The transverse-field Ising model on a hexagonal prism, at Γ = 3

With Pauli matrices on 12 sites, H = C − Γ Σ Xᵢ and C = Σ J ZᵢZⱼ over 18 bonds:
J = 1 on the path 1–2–…–6, the path 7–8–…–12, 1–6, 1–7, 2–8, 3–9, 4–10, 5–11, 6–12, 7–12
Bound the lowest energy E₀.

Bounds are rounded outwards (lower ones down, upper ones up), and the values g(b) are rounded down before they are summed. Errors come from the printed bounds.

C is least, −18, in 2 configurations, such as {2,4,6,7,9,11} down. So −18 − 12×3 = −54 ≤ E₀ ≤ −36, the energy with every X = 1. Give each site half of its bonds' energy, of size at most ½Σ|J|. Xᵢ anticommutes with that, so E₀ ≥ −12×√(3² + 1.5²) ≥ −40.250.

No off-diagonal element is positive, so E₀ ≥ min Hψ/ψ over configurations, for any ψ > 0 (Barta). Take ψ = r^(C/2) with r = 0.852. If flipping site i raises C by 2bᵢ, then Hψ/ψ = Σ g(bᵢ) with g(b) = −b/2 − 3×0.852ᵇ, which is at least −3.356 at b = 3, −3.056 at 1, −3.022 at −1, −3.351 at −3. The worst configuration at each value of C:
C | configurations | down spins of the worst | Hψ/ψ
−18 | 2 | {2,4,6,7,9,11} | 12g(3) ≥ −40.272
−12 | 24 | {2,4,6,7,9} | 8g(3) + 3g(1) + g(−3) ≥ −39.367
−10 | 54 | {2,4,5,6,7,9} | 6g(3) + 4g(1) + 2g(−1) ≥ −38.404
−8 | 120 | {2,4,5,7,9} | 5g(3) + 4g(1) + 3g(−1) ≥ −38.07
−6 | 266 | {2,4,7,9} | 6g(3) + 2g(1) + 2g(−1) + 2g(−3) ≥ −38.994
−4 | 456 | {1,2,4,7,9} | 4g(3) + 3g(1) + 4g(−1) + g(−3) ≥ −38.031
−2 | 702 | {2,3,6,7} | 3g(3) + 4g(1) + 3g(−1) + 2g(−3) ≥ −38.06
0 | 848 | {2,6,7} | 4g(3) + 2g(1) + 2g(−1) + 4g(−3) ≥ −38.984
2 | 702 | {1,3,7,8} | 2g(3) + 3g(1) + 4g(−1) + 3g(−3) ≥ −38.021
4 | 456 | {2,3,7} | g(3) + 4g(1) + 3g(−1) + 4g(−3) ≥ −38.05
6 | 266 | {2,7} | 2g(3) + 2g(1) + 2g(−1) + 6g(−3) ≥ −38.974
8 | 120 | {1,2,7} | 3g(1) + 4g(−1) + 5g(−3) ≥ −38.011
10 | 54 | {1,2} | 2g(1) + 4g(−1) + 6g(−3) ≥ −38.306
12 | 24 | {1} | g(3) + 3g(−1) + 8g(−3) ≥ −39.23
18 | 2 | {} | 12g(−3) ≥ −40.212
So Barta's bound is E₀ ≥ −40.272.

The eigenvector certifies −37.62202 ≤ E₀ ≤ −37.62201. It has mean X ≈ 0.95, and weight ≈ 0.015 on the 2 minima of C. Optimized Barta and Rayleigh bounds, with sizes counted after symmetry, and errors from that upper end relative to the 1.62201 that it gains below −36:
  log ψ ∝ C (1 parameter): −40.250 (162%) and −37.573 (3.0%)
  a weight per bond (2 parameters): −40.250 (162%) and −37.573 (3.0%)
  + ZᵢZⱼ at distance 2 (4 parameters): −38.101 (30%) and −37.6178 (0.26%)
  + all ZᵢZⱼ (7 parameters): −37.796 (11%) and −37.62165 (0.022%)
  + any function of each bᵢ (8 parameters): −37.708 (5.3%) and −37.62186 (<0.01%)
Minimizing ⟨H⟩ subject only to ⟨O†O⟩ ≥ 0 needs no enumeration. It gives −37.692 (4.3%; 22 moments) with O spanned by 1 and single Paulis, −37.692 (4.3%; 40 moments) with bond ZZ too and −37.6253 (0.20%; 216 moments, 0.3 s) with all bond strings.

The two simple lower bounds at other fields, each retuned:
Γ | anticommutation ≥ | r | Barta ≥ | E₀ ≤
0.25 | −18.25 | 0.44 | −18.26 | −18.12
1 | −21.64 | 0.672 | −21.65 | −20.02
10 | −121.35 | 0.9514 | −121.35 | −120.45